Four electrons in a box with a barrier, in one dimension

Four electrons (ħ = m = 1) move in the continuum between hard walls at x = ±4, in the potential v(x) = 0.5χ[−0.25, 0.25], where χ is 1 on its interval and 0 elsewhere. They have the softened Coulomb repulsion w(r) = 1/√(r² + 1). E is the lowest singlet, and E′ the lowest triplet.

Bounds, including those on w, one-electron levels and Onsager's cost, are rounded outwards (lower ones down, upper ones up). Tabulated gaps and the percentage recovered come from the printed numbers.

The lowest one-electron levels are:
orbital | free wavenumber | energy to first order in v | certified at least
1 | (1/8)π | 0.077 + 0.062 | 0.130
2 | (1/4)π | 0.308 + 0.001 | 0.309
3 | (3/8)π | 0.694 + 0.061 | 0.754
4 | (1/2)π | 1.234 + 0.003 | 1.236
5 | (5/8)π | 1.928 + 0.058 | 1.986
6 | (3/4)π | 2.776 + 0.007 | 2.782
Dropping w gives E ≥ 2 × 0.130 + 2 × 0.309 = 0.878, and w ≥ w(8) ≥ 0.124 for each of six pairs raises that to 1.622.

Onsager: w is positive definite, so the four electrons with countercharges 1, 0.9, 0.9 and 1 at −2.5, −1.25, 1.25 and 2.5 have energy ≥ 0, self-terms included. In place of their repulsion, v gains w(|x + 2.5|) + 0.9w(|x + 1.25|) + 0.9w(|x − 1.25|) + w(|x − 2.5|), at a cost of ½(4 + 1² + 0.9² + 0.9² + 1²)w(0) + 1.8w(1.25) + 0.81w(2.5) + 1.8w(3.75) + w(5) ≤ 5.896. The new levels give E ≥ 2 × 2.125 + 2 × 2.283 − 5.896 = 2.920, recovering 77% of w's effect (about 2.64).

A preliminary trial state gives E ≤ 3.52. Bazley's inequality w ≥ P[P(w + c)⁻¹P]⁻¹P − c holds for any projection P and shift c > 0. If P keeps the orbital products with energy under the cutoff 3.52 + 6c, all others stay at or above 3.52, and a finite matrix gives the bound. Projected singly, the pairs in the orbitals (1,1,2,2), even or odd under exchange, would trade means for harmonic means:
pair | number | ⟨w⟩ | 1/⟨1/(w + 0.2)⟩ − 0.2
(1,1) even | 1 | 0.572 | 0.490
(1,2) odd | 3 | 0.516 − 0.186 ≈ 0.330 | 0.304
(1,2) even | 1 | 0.516 + 0.186 ≈ 0.702 | 0.640
(2,2) even | 1 | 0.519 | 0.407
First order is about 0.878 + 0.572 + 3 × 0.330 + 0.702 + 0.519 ≈ 3.661. The cutoff 4.72 keeps 54 singlets and gives 3.514. The best trial state's main configurations in the first eight orbitals have these uncertified weights.
orbitals | energy | in that matrix's lowest state | in the best trial state
(1,1,2,2) | 2 × 0.130 + 2 × 0.309 = 0.878 | 0.8719 | 0.8716
(1,2,2,3) | 0.130 + 2 × 0.309 + 0.754 = 1.502 | 0.0831 | 0.0820
(1,1,2,4) | 2 × 0.130 + 0.309 + 1.236 = 1.805 | 0.0282 | 0.0282
(1,1,3,3) | 2 × 0.130 + 2 × 0.754 = 1.768 | 0.0056 | 0.0059
(1,2,3,4) | 0.130 + 0.309 + 0.754 + 1.236 = 2.429 | 0.0026 | 0.0029
(1,2,2,5) | 0.130 + 2 × 0.309 + 1.986 = 2.734 | 0.0026 | 0.0027
(1,1,2,6) | 2 × 0.130 + 0.309 + 2.782 = 3.351 | 0.0014 | 0.0015
all others | – | 0.0046 | 0.0052

Rayleigh–Ritz gives upper bounds, and gaps are relative to w's effect, 2.64.
c | cutoff | states | lower | upper | gap | time
0.2 | 4.72 | 54 | 3.5140 | 3.5206 | 0.25% | 50 ms
0.7 | 7.72 | 168 | 3.51864 | 3.51940 | 0.029% | 60 ms
1.5 | 12.52 | 494 | 3.519201 | 3.519281 | 0.0030% | 0.21 s
3 | 21.52 | 1588 | 3.5192607 | 3.5192690 | 0.00031% | 1.9 s
So 3.5192607 ≤ E ≤ 3.5192690. Even without w, the enclosures of the orbital energies would leave a gap of 6.5×10⁻⁶. The trial state has ⟨Σw⟩ ≈ 2.53 and largest natural occupations 1.979, 1.976, 0.031, 0.013.

The same method encloses the other states.
state | bound without w | main orbitals and weight | lower | upper | minus E
lowest triplet | 1.323 | (1,1,2,3), 88% | 3.922718 | 3.922754 | [0.4034490, 0.4034933]
lowest quintet | 2.429 | (1,2,3,4), 97% | 4.733613 | 4.733626 | [1.2143440, 1.2143653]
The ratio of the quintet's excitation energy to the triplet's lies in [3.00957, 3.00996].

Other repulsions give:
w | E | E′ − E
0.1/√(r² + 1) | [1.15529, 1.15530] | [0.44045, 0.44048]
0.25/√(r² + 1) | [1.56367, 1.56369] | [0.43355, 0.43360]
0.5/√(r² + 1) | [2.22974, 2.22977] | [0.42345, 0.42354]
1.5/√(r² + 1) | [4.76636, 4.76646] | [0.37994, 0.38033]